Lowest level of a polyomino of 18 squares with attractive walls

· · · · A B · ·
· C D E F · · ·
G H I J K L M N
· O P Q · · · ·
· R · · · · · ·

In the union of these 18 unit squares, a particle has the energy ∫|∇ψ|² + ∮αψ², so that ∂ψ/∂n + αψ = 0 on the boundary. Here α = −0.5 on every wall. Bound the lowest eigenvalue λ, in the continuum. Also bound s = ∫ψ² over the walls with α = −0.5, for the normalized ground state.

Bounds are rounded outwards (lower ones down, upper ones up). Gaps and the bounds on s come from the printed numbers.

A constant ψ gives λ ≤ (−0.5×28)/18 = −7/9. Along a straight run of squares, the energy per unit probability is at least the lowest level of an interval with the same length and end coefficients.

direction | runs | length | α at the ends | level ≥
along x | AB | 2 | −0.5, −0.5 | −0.5956
along x | CDEF | 4 | −0.5, −0.5 | −0.3599
along x | GHIJKLMN | 8 | −0.5, −0.5 | −0.2667
along x | OPQ | 3 | −0.5, −0.5 | −0.4358
along x | R | 1 | −0.5, −0.5 | −1.0892
along y | AFK, DIP, EJQ | 3 | −0.5, −0.5 | −0.4358
along y | B, G, L, M, N | 1 | −0.5, −0.5 | −1.0892
along y | CHOR | 4 | −0.5, −0.5 | −0.3599

No square's two runs are cheaper than B's, so slicing gives λ ≥ −1.6848.

From above, try a piecewise bilinear ψ with these corner values:

 ·  ·  ·  ·  2  2  3  ·  ·
 ·  0  0  0  1  2  3  ·  ·
 0  0  0  0  1  2  6 11 19
 0  0  0  0  1  3  6 11 19
 ·  0  0  0  1  ·  ·  ·  ·
 ·  0  0  ·  ·  ·  ·  ·  ·

Summed over A to R, ∫|∇ψ|² = (4 + 6 + 0 + 0 + 6 + 6 + 0 + 0 + 0 + 6 + 16 + 76 + 150 + 384 + 0 + 0 + 6 + 0)/6 = 110 and ∫ψ² = (112 + 228 + 0 + 0 + 12 + 84 + 0 + 0 + 0 + 12 + 118 + 688 + 2676 + 8292 + 0 + 0 + 12 + 0)/36 = 2039/6. The integral of ψ² is 3140/3 where α = −0.5. So λ ≤ −2480/2039 ≤ −1.216.

Hersch's method gives each shared edge its own number p, and adds p∫ψ² over that edge to the energy on one side and −p∫ψ² on the other, which changes nothing in total. Each square then separates into intervals with these Robin coefficients at their ends (α at walls), and λ is at least the lowest square's level. The table gives each interval's two coefficients and its ground state, with rounded constants and coordinates measured within the square, and adds up the exact levels, each rounded down.

square | x ends: ground state | y ends: ground state | level ≥
A | (−0.5, −0.536): cosh(1.06x − 0.51) | (0.614, −0.5): sinh(0.431y + 0.87) | −1.1324 − 0.1861 = −1.3185
B | (0.536, −0.5): sinh(0.479x + 1.4) | (−0.5, −0.5): cosh(1.04y − 0.52) | −0.2293 − 1.0892 = −1.3185
C | (−0.5, −0.341): cosh(0.955(1−x) − 0.37) | (0.252, −0.5): cosh(0.638y + 0.42) | −0.9119 − 0.4068 = −1.3187
D | (0.341, −0.849): cosh(0.974x + 0.37) | (0.309, −0.5): cosh(0.607y + 0.56) | −0.9489 − 0.3684 = −1.3173
E | (0.849, −0.824): sinh(0.818x + 2.0) | (−0.063, −0.5): cosh(0.805y − 0.078) | −0.6693 − 0.6482 = −1.3175
F | (0.824, −0.5): sinh(0.282x + 0.36) | (−0.508, −0.614): cosh(1.11y − 0.49) | −0.0795 − 1.2394 = −1.3189
G | (−0.5, 0.536): sinh(0.479(1−x) + 1.4) | (−0.5, −0.5): cosh(1.04y − 0.52) | −0.2293 − 1.0892 = −1.3185
H | (−0.536, −0.289): cosh(0.951(1−x) − 0.31) | (−0.144, −0.252): cosh(0.642y − 0.23) | −0.9052 − 0.4128 = −1.3180
I | (0.289, −0.822): cosh(0.962x + 0.31) | (−0.053, −0.309): cosh(0.626y − 0.085) | −0.9257 − 0.3917 = −1.3174
J | (0.822, −1.324): cosh(1.37x + 0.69) | (0.575, 0.063): cos(0.743y − 0.66) | −1.8701 + 0.5522 = −1.3179
K | (1.324, −1.068): sinh(1.04x + 1.1) | (−0.5, 0.508): sinh(0.495(1−y) + 2.2) | −1.0725 − 0.2454 = −1.3179
L | (1.068, −0.643): sinh(0.479x + 0.48) | (−0.5, −0.5): cosh(1.04y − 0.52) | −0.2297 − 1.0892 = −1.3189
M | (0.643, −0.536): sinh(0.479x + 0.96) | (−0.5, −0.5): cosh(1.04y − 0.52) | −0.2296 − 1.0892 = −1.3188
N | (0.536, −0.5): sinh(0.479x + 1.4) | (−0.5, −0.5): cosh(1.04y − 0.52) | −0.2293 − 1.0892 = −1.3185
O | (−0.5, −0.211): cosh(0.884(1−x) − 0.24) | (−0.536, 0.144): cosh(0.733(1−y) + 0.20) | −0.7818 − 0.5370 = −1.3188
P | (0.211, −0.707): cosh(0.875x + 0.25) | (−0.5, 0.053): cosh(0.744(1−y) + 0.071) | −0.7658 − 0.5531 = −1.3189
Q | (0.707, −0.5): sinh(0.370x + 0.58) | (−0.5, −0.575): cosh(1.09y − 0.50) | −0.1372 − 1.1807 = −1.3179
R | (−0.5, −0.5): cosh(1.04x − 0.52) | (−0.5, 0.536): sinh(0.479(1−y) + 1.4) | −1.0892 − 0.2293 = −1.3185

Hence λ ≥ −1.3189, set by F, L and P. Subdividing tightens this. Each row below uses the optimal p on its grid for the lower bound, and Rayleigh–Ritz with piecewise biquadratic functions for the upper one. Graded parts grow as 1:3:5:… from both ends.

parts per side | numbers p | functions | lower | upper | gap/(−upper) | time
1 | 22 | 101 | −1.3186 | −1.3154 | 0.24% | 9 ms
2 equal | 116 | 345 | −1.3172 | −1.3158 | 0.11% | 20 ms
4 graded | 520 | 1265 | −1.31644 | −1.31607 | 0.028% | 0.1 s
8 graded | 2192 | 4833 | −1.316208 | −1.316113 | 0.0072% | 0.2 s
16 graded | 8992 | 18881 | −1.316144 | −1.316119 | 0.0019% | 0.9 s

If α = −0.5 is changed to β, the old ground state shows that the new level is at most −1.316119 + (β + 0.5)s.

β | lower | upper | hence
−0.75 | −2.2616 | −2.2615 | s ≤ 3.79
−0.55 | −1.4920 | −1.4919 | s ≤ 3.52
−0.45 | −1.1469 | −1.1468 | s ≥ 3.38
−0.25 | −0.53744 | −0.53738 | s ≥ 3.11

The best biquadratic trial state has s = 3.45, with 33.2% along the bottom of KLMN, 32.8% along the top of LMN, 30.9% along the right of N, 1.0% along the top of AB and 2.1% along the other 14.